Four particles of charge −1 and two of charge 1 in a parabolic dot, at coupling 0.03

In the 3D continuum and in oscillator units, H = Σ (pᵢ² + rᵢ²)/2 + 0.03Σ qᵢqⱼ/rᵢⱼ, with each pair counted once, q = −1 for four particles and q = 1 for two, and no exchange symmetry imposed. Bound the lowest energy E.

Final and intermediate bounds are rounded outwards (lower ones down, upper ones up). Gaps come from the printed numbers.

1. Hall and Post's identity. Σ pᵢ² = ((Σ pᵢ)² + Σ (pᵢ − pⱼ)²)/6, and the same holds for positions. A pair has r = rᵢⱼ, −i∇ = (pᵢ − pⱼ)/2 and g = 3qᵢqⱼ times the coupling. H is the centre of mass, at 3/2, plus 1/3 of a sum over pairs of h = −∇² + r²/4 + g/r, with g = 0.09 for six −− pairs, 0.09 for one ++ pair and −0.09 for eight +− pairs. Replacing each h by its lowest level bounds E from below. That is an s level, so only s levels count here. At g = 0 the first two are 3/2 and 7/2. In the first, ⟨1/r⟩ = √(2/π), which is between 0.79788 and 0.79789, ⟨r⟩ is twice that, and 1/r has the variance 1 − 2/π < 0.3634.

2. Shared kinetic energy and Bazley. An attraction can take a share t of the kinetic energy, which makes a hydrogen atom at −g²/(4t) and leaves an oscillator scaled by √(1 − t). By Cauchy–Schwarz, a repulsion lifts the lowest level by at least g/⟨r⟩, up to the next s level (Bazley).
g = 0.09: h ≥ 1.5 + min(0.09/(2·0.79789), 2) ≥ 1.556398
g = −0.09: h ≥ 1.5·√0.95 − 0.09²/(4·0.05) ≥ 1.421519
So E ≥ 3/2 + (7/3)·1.556398 + (8/3)·1.421519 ≥ 8.92231.

3. Temple's inequality. In the ground state at g = 0, h has the mean 3/2 + g√(2/π) and the variance g²(1 − 2/π). If the mean is below the second s level, the lowest is at least mean − variance/(second − mean). A repulsion only raises levels, and for an attraction, Weyl's inequality bounds the second s level by the oscillator's second plus the atom's first.
g = 0.09: the second s level is at least 3.5, and the mean is between 1.571809 and 1.571810, so h ≥ 1.571809 − 0.3634·0.09²/(3.5 − 1.571810) ≥ 1.570282.
g = −0.09: the second s level is at least 3.5·√0.966 − 0.09²/(4·0.034) ≥ 3.380, and the mean is between 1.428190 and 1.428191, so h ≥ 1.428190 − 0.3634·0.09²/(3.380 − 1.428191) ≥ 1.426681.
So E ≥ 3/2 + (7/3)·1.570282 + (8/3)·1.426681 ≥ 8.96847.

4. A squeezed Gaussian. Any state's mean energy bounds E from above. Take the ground state without charges, and multiply the variance of each relative (Jacobi) mode by some u, which makes its energy 0.75(u + 1/u). A pair whose variance is multiplied by s has ⟨1/r⟩ = √(2/π)/√s. A like pair has its group's factor. The variance of a +− pair comes from each particle's offset from its group's centre, with the share (n − 1)/(2n) for a group of n, and the rest from the centres' separation. Take u = 1.008 for the three modes within the negative charges, 0.99 for the mode within the positive charges and 0.98 for the motion of one sign against the other. A +− pair's variance is then multiplied by (3/8)·1.008 + (1/4)·0.99 + (3/8)·0.98 = 0.993.
The relative oscillators give 0.75·(3·(1.008 + 1/1.008) + 0.99 + 1/0.99 + 0.98 + 1/0.98) ≤ 7.500525, and the charges 0.03·√(2/π)·(6/√1.008 + 1/√0.99 − 8/√0.993) ≤ −0.025060. So E ≤ 3/2 + 7.500525 − 0.025060 ≤ 8.97547.

Result: 8.96847 ≤ E ≤ 8.97547. Relative to the attraction in the free ground state, 8·0.03·√(2/π) ≈ 0.191, the gaps are 27.8% (shared kinetic energy and Bazley) and 3.7% (Temple). So the charges lower the energy from 9.

Second case. H = Σ (pᵢ² + rᵢ²)/2 + 0.08Σ qᵢqⱼ/rᵢⱼ, with each pair counted once, q = −1 for four particles and q = 1 for two, and no exchange symmetry imposed.

1. Hall and Post's identity. H is the centre of mass, at 3/2, plus 1/3 of a sum over pairs of h = −∇² + r²/4 + g/r, with g = 0.24 for six −− pairs, 0.24 for one ++ pair and −0.24 for eight +− pairs.

2. Shared kinetic energy and Bazley.
g = 0.24: h ≥ 1.5 + min(0.24/(2·0.79789), 2) ≥ 1.650396
g = −0.24: h ≥ 1.5·√0.87 − 0.24²/(4·0.13) ≥ 1.288337
So E ≥ 3/2 + (7/3)·1.650396 + (8/3)·1.288337 ≥ 8.78648.

3. Temple's inequality.
g = 0.24: the second s level is at least 3.5, and the mean is between 1.691492 and 1.691493, so h ≥ 1.691492 − 0.3634·0.24²/(3.5 − 1.691493) ≥ 1.679917.
g = −0.24: the second s level is at least 3.5·√0.91 − 0.24²/(4·0.09) ≥ 3.178, and the mean is between 1.308507 and 1.308508, so h ≥ 1.308507 − 0.3634·0.24²/(3.178 − 1.308508) ≥ 1.297310.
So E ≥ 3/2 + (7/3)·1.679917 + (8/3)·1.297310 ≥ 8.87929.

4. A squeezed Gaussian. Take u = 1.02 for the three modes within the negative charges, 0.98 for the mode within the positive charges and 0.94 for the motion of one sign against the other. A +− pair's variance is then multiplied by (3/8)·1.02 + (1/4)·0.98 + (3/8)·0.94 = 0.98.
The relative oscillators give 0.75·(3·(1.02 + 1/1.02) + 0.98 + 1/0.98 + 0.94 + 1/0.94) ≤ 7.504061, and the charges 0.08·√(2/π)·(6/√1.02 + 1/√0.98 − 8/√0.98) ≤ −0.072140. So E ≤ 3/2 + 7.504061 − 0.072140 ≤ 8.93193.

Result: 8.87929 ≤ E ≤ 8.93193. Relative to the attraction in the free ground state, 8·0.08·√(2/π) ≈ 0.511, the gaps are 28.5% (shared kinetic energy and Bazley) and 10.3% (Temple). So the charges lower the energy from 9.

Third case. H = Σ (pᵢ² + rᵢ²)/2 + 0.2Σ qᵢqⱼ/rᵢⱼ, with each pair counted once, q = −1 for four particles and q = 1 for two, and no exchange symmetry imposed.

1. Hall and Post's identity. H is the centre of mass, at 3/2, plus 1/3 of a sum over pairs of h = −∇² + r²/4 + g/r, with g = 0.6 for six −− pairs, 0.6 for one ++ pair and −0.6 for eight +− pairs.

2. Shared kinetic energy and Bazley.
g = 0.6: h ≥ 1.5 + min(0.6/(2·0.79789), 2) ≥ 1.87599
g = −0.6: h ≥ 1.5·√0.7 − 0.6²/(4·0.3) ≥ 0.95499
So E ≥ 3/2 + (7/3)·1.87599 + (8/3)·0.95499 ≥ 8.4239.

3. Temple's inequality.
g = 0.6: the second s level is at least 3.5, and the mean is between 1.97873 and 1.97874, so h ≥ 1.97873 − 0.3634·0.6²/(3.5 − 1.97874) ≥ 1.89273.
g = −0.6: the second s level is at least 3.5·√0.8 − 0.6²/(4·0.2) ≥ 2.680, and the mean is between 1.02126 and 1.02127, so h ≥ 1.02126 − 0.3634·0.6²/(2.680 − 1.02127) ≥ 0.94239, and step 2's value stays.
So E ≥ 3/2 + (7/3)·1.89273 + (8/3)·0.95499 ≥ 8.4630.

4. A squeezed Gaussian. Take u = 1.05 for the three modes within the negative charges, 0.95 for the mode within the positive charges and 0.86 for the motion of one sign against the other. A +− pair's variance is then multiplied by (3/8)·1.05 + (1/4)·0.95 + (3/8)·0.86 = 0.95375.
The relative oscillators give 0.75·(3·(1.05 + 1/1.05) + 0.95 + 1/0.95 + 0.86 + 1/0.86) ≤ 7.52443, and the charges 0.2·√(2/π)·(6/√1.05 + 1/√0.95 − 8/√0.95375) ≤ −0.20909. So E ≤ 3/2 + 7.52443 − 0.20909 ≤ 8.8154.

Result: 8.4630 ≤ E ≤ 8.8154. Relative to the attraction in the free ground state, 8·0.2·√(2/π) ≈ 1.28, the gaps are 30.6% (shared kinetic energy and Bazley) and 27.5% (Temple). So the charges lower the energy from 9.